A Delsarte–Yudin test of the vectors with 4 nonzero entries ±1 in 5 dimensions as a ground state of exp(−r²) on S⁴

N = 80 classical particles lie on the unit sphere in ℝ⁵, and r is the chord between two. The energy E sums exp(−r²) over all 3160 pairs, and E₀ is its minimum. The candidate is the vectors in ℝ⁵ with 4 entries ±1 and any others 0, normalized.

Bounds are rounded outwards (lower ones down, upper ones up). Unlike other decimals, differences from a bound (also as percentages) use its printed value.

A vector that shares j nonzero positions with a given one, i of them with the opposite sign, can be chosen in C(4, j) C(j, i) C(1, 4 − j) 2^(4 − j) ways, and the inner product is (j − 2i)/4.

With t = x·y = 1 − r²/2, a pair has f(t) = exp(2t − 2). The zonal polynomials of S⁴ are P₁ = t, P₂ = (5t² − 1)/4, P₃ = (7t³ − 3t)/4, P₄ = (21t⁴ − 14t² + 1)/8, P₅ = (33t⁵ − 30t³ + 5t)/8, P₆ = (429t⁶ − 495t⁴ + 135t² − 5)/64, P₇ = (715t⁷ − 1001t⁵ + 385t³ − 35t)/64, … Decimals are calculated from unrounded values, and then rounded.
t | partners n | f | P₂ | P₃ | P₄ | P₅
−1 | 1 | 0.0183156 | 1 | −1 | 1 | −1
−3/4 | 8 | 0.0301974 | 29/64 | −45/256 | −59/2048 | 1101/8192
−1/2 | 4 | 0.0497871 | 1/16 | 5/32 | −19/128 | 7/256
−1/4 | 24 | 0.082085 | −11/64 | 41/256 | 53/2048 | −833/8192
0 | 6 | 0.135335 | −1/4 | 0 | 1/8 | 0
1/4 | 24 | 0.22313 | −11/64 | −41/256 | 53/2048 | 833/8192
1/2 | 4 | 0.367879 | 1/16 | −5/32 | −19/128 | −7/256
3/4 | 8 | 0.606531 | 29/64 | 45/256 | −59/2048 | −1101/8192
So E/N = ½ Σ n f = 7.45999. The candidate's structure factors S_k = 1 + Σ n P_k are S₁ = 0, S₂ = 0, S₃ = 0, S₄ = 75/32, S₅ = 0, S₆ = 3971/4096, S₇ = 0, S₈ = 24375/131072, so it's a 3-design. Any configuration's S_k are sums of squares, and for h = Σ c_k P_k,
2E/N = 80c₀ − h(1) + Σ n (f − h) + Σ_(k≥1) c_k S_k.
A bound needs h ≤ f and c₁, c₂, … ≥ 0.

In an ideal 7-design, the 79 partners would have Σt = −1, Σt² = 15, Σt³ = −1, Σt⁴ = 41/7, Σt⁵ = −1, Σt⁶ = 59/21, Σt⁷ = −1. Gauss quadrature puts them at the roots of 63t⁴ + 42t³ − 28t² − 14t + 1, that is at −0.8576, −0.4777, 0.0641, 0.6046, with weights 4.14, 22.42, 34.12, 18.32. Let h touch f nearby. The divided differences of f at −4/5, −4/5, −1/2, −1/2, 0, 0, 3/5, 3/5 start, order by order, with 0.0273237, 0.0546474, 0.0674346, 0.0496216, 0.0328535, 0.0156565, 0.00720206, 0.0025819.
Newton's products expand as
t + 4/5 = 4/5 + P₁
(t + 4/5)² = 21/25 + (8/5) P₁ + (4/5) P₂
(t + 4/5)²(t + 1/2) = 37/50 + (327/175) P₁ + (42/25) P₂ + (4/7) P₃
(t + 4/5)²(t + 1/2)² = 2603/3500 + (377/175) P₁ + (947/375) P₂ + (52/35) P₃ + (8/21) P₄
(t + 4/5)²(t + 1/2)²t = 377/875 + (3077/2100) P₁ + (832/375) P₂ + (3739/1925) P₃ + (104/105) P₄ + (8/33) P₅
(t + 4/5)²(t + 1/2)²t² = 3077/10500 + (559/525) P₁ + (2502/1375) P₂ + (3744/1925) P₃ + (3158/2275) P₄ + (104/165) P₅ + (64/429) P₆
(t + 4/5)²(t + 1/2)²t²(t − 3/5) = 1949/52500 + (20107/115500) P₁ + (8422/20625) P₂ + (79774/125125) P₃ + (24098/34125) P₄ + (466/825) P₅ + (128/429) P₆ + (64/715) P₇
So h = 0.197792 + 0.357099 P₁ + 0.269174 P₂ + 0.12323 P₃ + 0.0398436 P₄ + 0.00979337 P₅ + 0.00184479 P₆ + 0.000231107 P₇. The slack f − h = (t + 4/5)²(t + 1/2)²t²(t − 3/5)² f⁽⁸⁾(ξ)/40320 is nonnegative, like every derivative of f. Hence E₀/N ≥ (80c₀ − h(1))/2 ≈ (80 × 0.197792 − 0.999008)/2, and
7.4121 ≤ E₀/N ≤ 7.4600.

These bounds differ by 0.0479, which is 14% of the 0.353 saved over random positions. Of the slack, under 0.1% comes from t = −1, under 0.1% from t = −3/4, under 0.1% from t = −1/4, 0.1% from t = 1/4, under 0.1% from t = 1/2, 0.3% from t = 3/4, 97.7% from S₄ and 1.9% from S₆. The candidate is not a ground state: numerical descent reaches a verified E/N ≤ 7.4123, which is below the candidate's E/N by 0.0477, or over 99% of the gap. So 7.4121 ≤ E₀/N ≤ 7.4123.

Lower degrees give 5.2 (degree 1, contacts at −0.013), 6.52 (degree 2, contacts at −1, 0.179), 7.27 (degree 3, contacts at −0.463, 0.409), 7.383 (degree 4, contacts at −1, −0.289, 0.494), 7.409 (degree 5, contacts at −0.677, −0.061, 0.572) and 7.412 (degree 6).